The saturation field of the Hubbard model on a two-dimensional net with four-rings, 12-rings and six sites per cell

Spin-½ electrons move on an infinite two-dimensional lattice with sites A, B, C, D, E and F in each cell. Each cell's bonds, with the far end's cell offset in brackets, are of three types:
  α: A–B, A–B(1,0)
  β: B–E, A–F(0,1)
  γ: C–E, C–F, D–E, D–F
Coordination numbers are 3 for A, B, E and F, and 2 for C and D.

  H = −Σ_bonds t T_ij + Σ_sites (U/2) q_i²,

with T_ij = Σ_σ (c†_iσ c_jσ + h.c.) and q_i = n_i − 1. Here t = 1 and U = 3. There is n = 1 electron per site. A field adds −ω times the total Sᶻ. What is the least ω = ω_c at which the state with all spins up is a ground state?

Bounds are rounded outwards (lower ones down, upper ones up), and Lanczos's values of Δ up. Percentages come from the printed bounds.

A lower bound on ω_c. The polarized state cannot hop, and is an eigenstate of H with energy 0 per site. If one flipped spin changes H by Δ, a dilute gas of them wins for ω < −Δ. Apply 3 S⁻_A − 3 S⁻_B − S⁻_C − S⁻_D + 2 S⁻_E + 2 S⁻_F, summed over the cells R with phase exp(ik·R) at k = (0, π). Lanczos's recursion from this state has the diagonal elements 0, 3, 13818/4609, ≈2.9977, ≈2.9362 and squared couplings 79/7, 4609/553, ≈6.8078, ≈7.9556. Numbers marked ≈ are rounded from exact fractions, which the later steps use. Two vectors give Δ = 1.5 − √(2.25 + 79/7) ≤ −2.1790, and further ones −2.6796, −2.8114 and −2.8621.
A larger basis has every configuration, up to translation, that H reaches in a few steps from a flip within one site. With 140 of them, the lowest Δ is about −2.743 at k = (0, 0), −2.821 at (0, π/2), −2.864 at (0, π), −2.661 at (π/2, 0), −2.713 at (2π/3, −2π/3), −2.648 at (2π/3, 2π/3) and −2.642 at (π, 0). At k = (0, π) the proved bounds are:
steps | configurations | ω_c is at least
1 | 22 | 2.1798
2 | 46 | 2.6924
3 | 82 | 2.8172
4 | 140 | 2.8636
6 | 330 | 2.8945
9 | 744 | 2.9009
The flip can also fall apart. A hole at k = (0, π) changes H by at most −1.2615, and a distant down electron at k = (0, 0) by at most −1.2615, so ω_c ≥ 2.523, which is no better.

An upper bound. Spread the terms of one cell of H − ωSᶻ over equivalent places in a cluster operator h, or in several (I, II, …). The whole is then a positive sum of symmetric copies of these, so if all spins up is lowest in each, it is an exact ground state. The table has the least ω for which this was proved, with each type of term's total shared equally and with the shares optimized. In equal sharing, each of several clusters counts once for every symmetric copy that it has per cell. The equivalent sites are A ~ B, C ~ D and E ~ F. Sites are named by position, so B10 is site B of cell (1,0).
row | sites | bonds | equal weights | optimized | excess over 2.9009 | seconds
(a) | C00 E00; A00 F01; A00 B00 | 1γ; 1β; 1α | 4.685 | 4.120 | 42% | 0.1
(b) | A00 C01 F01; A00 B00 E00 | 1β 1γ; 1α 1β | 5.033 | 3.769 | 30% | 0.1
(c) | A00 B00 C00 E00 | 1α 1β 1γ | 3.841 | 3.674 | 27% | <0.1
(d) | A00 B00 C00 D00 E00 | 1α 1β 2γ | 3.770 | 3.617 | 25% | 0.1
(e) | A00 B00 C00 D00 E00 F00 | 1α 1β 4γ | 4.334 | 3.543 | 22% | 0.6
(f) | A00 B00 C01 D01 E01 F01 B10 | 2α 1β 4γ | 5.116 | 3.324 | 15% | 2

Row (a), with sites numbered from 1 as listed, has bonds γ 12 in I, β 12 in II and α 12 in III. At ω = 4.13, take
  h on I = −4 T_12 + 3 q_1² − 0.158 q_2² − 8.26 Sᶻ_1 − 5.507 Sᶻ_2.
  h on II = −2 T_12 − 0.079 q_1² + 3.158 q_2² − 2.753 Sᶻ_1 − 2.753 Sᶻ_2.
  h on III = −2 T_12 + 3.079(q_1² + q_2²)/2 − 5.507(Sᶻ_1 + Sᶻ_2)/2.
All spins up has −6.8835, −2.753 and −2.7535. With Sᶻ lower by ½, 1, 3/2, … the lowest levels exceed that by about 0.26, 0.02, 7.65, 13.77 on I; 0.34, 0.006, 3.10, 5.51 on II; 0.92, 0.007, 3.67, 5.51 on III. So ω_c ≤ 4.13. The table's 4.120 has a separate certificate, not shown, with less rounded coefficients.

Row (b) has bonds β 13, γ 23 in I and α 12, β 23 in II. At ω = 3.77, take
  h on I = −1.161 T_13 − 4 T_23 − 0.236 q_1² + 3 q_2² + 2.721 q_3² − 1.241 Sᶻ_1 − 7.54 Sᶻ_2 − 6.323 Sᶻ_3.
  h on II = −2 T_12 − 0.839 T_23 + 0.96 q_1² + 2.276 q_2² + 0.279 q_3² − 2.754 Sᶻ_1 − 3.545 Sᶻ_2 − 1.217 Sᶻ_3.
All spins up has −7.552 and −3.758. The levels exceed that by about 0.001, 0.003, 1.22, 2.33, 10.33, 15.10 on I; 0.43, 0.0001, 0.94, 1.41, 5.35, 7.52 on II. So ω_c ≤ 3.77. The table's 3.769 has a separate certificate.

Row (d) has bonds α 12, β 25, γ 35 45. At ω = 3.62, take
  h = −2 T_12 − 2 T_25 − 4(T_35 + T_45)/2 + 0.433 q_1² + 2.567 q_2² + 3(q_3² + q_4²)/2 + 3 q_5² − 2.857 Sᶻ_1 − 4.383 Sᶻ_2 − 7.24(Sᶻ_3 + Sᶻ_4)/2 − 7.24 Sᶻ_5.
All spins up has −10.86. The levels exceed that by about 0.52, 0.004, 1.33, 1.70, 4.20, 5.00, 8.56, 11.00, 17.67, 21.72. So ω_c ≤ 3.62. The table's 3.617 has a separate certificate.

Row (e) has bonds α 12, β 25, γ 35 36 45 46. At ω = 3.55, take
  h = −2 T_12 − 2 T_25 − 2.902(T_35 + T_45)/2 − 1.098(T_36 + T_46)/2 + 0.69 q_1² + 2.31 q_2² + 3(q_3² + q_4²)/2 + 3.238 q_5² − 0.238 q_6² − 2.836 Sᶻ_1 − 4.264 Sᶻ_2 − 7.1(Sᶻ_3 + Sᶻ_4)/2 − 6.11 Sᶻ_5 − 0.99 Sᶻ_6.
All spins up has −10.65. The levels exceed that by about 0.004, 0.007, 0.07, 0.45, 2.21, 3.31, 5.59, 6.67, 10.02, 12.30, 17.97, 21.30. So ω_c ≤ 3.55. The table's 3.543 has a separate certificate.

Row (f) is best, and equal weights reach only 3.77. Result: 2.9009 ≤ ω_c ≤ 3.324. So no larger complex can lie more than 0.4231 per flip below the best of the trial states. The upper bound comes from row (f), by a separate certificate that is not shown.